Two coupled potential curves

(a) A particle on the line with two internal states has H = −d²/dx² + [[V₁, C], [C, V₂]] (ħ²/2m = 1), with V₁ = 4x² + x, V₂ = x² − 2x and C = 3x. Enclose its lowest energy E₀.
(b) As in (a), with V₂ = x² − 2x + 1.

Bounds are rounded outwards (lower ones down, upper ones up). Gaps and percentages come from the rounded numbers as printed.

(a) Each channel obeys −d²/dx² ≥ W′ − W² with a W of its own. So with Uᵢ = Vᵢ + Wᵢ′ − Wᵢ², H ≥ E if U₁ > E and (U₁ − E)(U₂ − E) ≥ C² everywhere.

Take W₁ = W₂ = 2x/3 − 5/6, and E = −7/4. Then
  U₁ − E = 32x²/9 + 19x/9 + 31/18 = (32/9)(x + 19/64)² + 541/384
  U₂ − E = 5x²/9 − 8x/9 + 31/18
  (U₁ − E)(U₂ − E) − C² = 160x⁴/81 − 161x³/81 − 205x²/54 + 341x/162 + 961/324 = (160/81)(x² − 161x/320 − 11/10)² + (853/17280)(x − 704/853)² + 5551/10236
so E₀ ≥ −7/4 = −1.75.

Upper bound. Put exp(−a(x − bᵢ)²/2) in channel i, with overlap exp(−a(b₁ − b₂)²/4). For a = 6/5, b₁ = 6/5 and b₂ = 7/5, the channels' energies are 3/5 + 5/3 + 174/25 = 692/75 and 3/5 + 5/12 − 21/25 = 53/300, and their coupling is 39e^(−3/250)/10. So E₀ ≤ 2821/600 − √((181/40)² + 1521e^(−3/125)/100) < −1.2418.

So −1.7500 ≤ E₀ ≤ −1.2418, a gap of 45% of the height above the lower adiabatic curve's minimum (1.12). Numerically (uncertified) E₀ ≈ −1.24812. On the same scale the lower bound misses it by 45%, and the upper by 0.56%.

(b) Take W₁ = W₂ = x/2 − 1/2, and E = −6/5. Then
  U₁ − E = 15x²/4 + 3x/2 + 29/20 = (15/4)(x + 1/5)² + 13/10
  U₂ − E = 3x²/4 − 3x/2 + 49/20
  (U₁ − E)(U₂ − E) − C² = 45x⁴/16 − 9x³/2 − 39x²/40 + 3x/2 + 1421/400 = (45/16)(x² − 4x/5 − 3/5)² + (3/5)(x − 1)² + 97/50
so E₀ ≥ −6/5 = −1.2.

Take W₁ = x/2 − 1/4 and W₂ = 3x/4 − 1, and E = −7/8. Then
  U₁ − E = 15x²/4 + 5x/4 + 21/16 = (15/4)(x + 1/6)² + 29/24
  U₂ − E = 7x²/16 − x/2 + 13/8
  (U₁ − E)(U₂ − E) − C² = 105x⁴/64 − 85x³/64 − 757x²/256 + 11x/8 + 273/128 = (105/64)(x² − 17x/42 − 1)² + (1/896)(x + 21)² + 73x²/1344
so E₀ ≥ −7/8 = −0.875.

For a = 1, b₁ = 1 and b₂ = 4/3, the channels' energies are 1/2 + 2 + 5 = 15/2 and 1/2 + 1/2 + 1/9 = 10/9, and their coupling is 7e^(−1/36)/2. So E₀ ≤ 155/36 − √((115/36)² + 49e^(−1/18)/4) < −0.362.

So −0.875 ≤ E₀ ≤ −0.362, a gap of 46% of the height above the lower adiabatic curve's minimum (1.12). Numerically (uncertified) E₀ ≈ −0.3797. On the same scale the lower bounds −1.200 and −0.875 miss it by 73% and 44%, and the upper by 1.6%.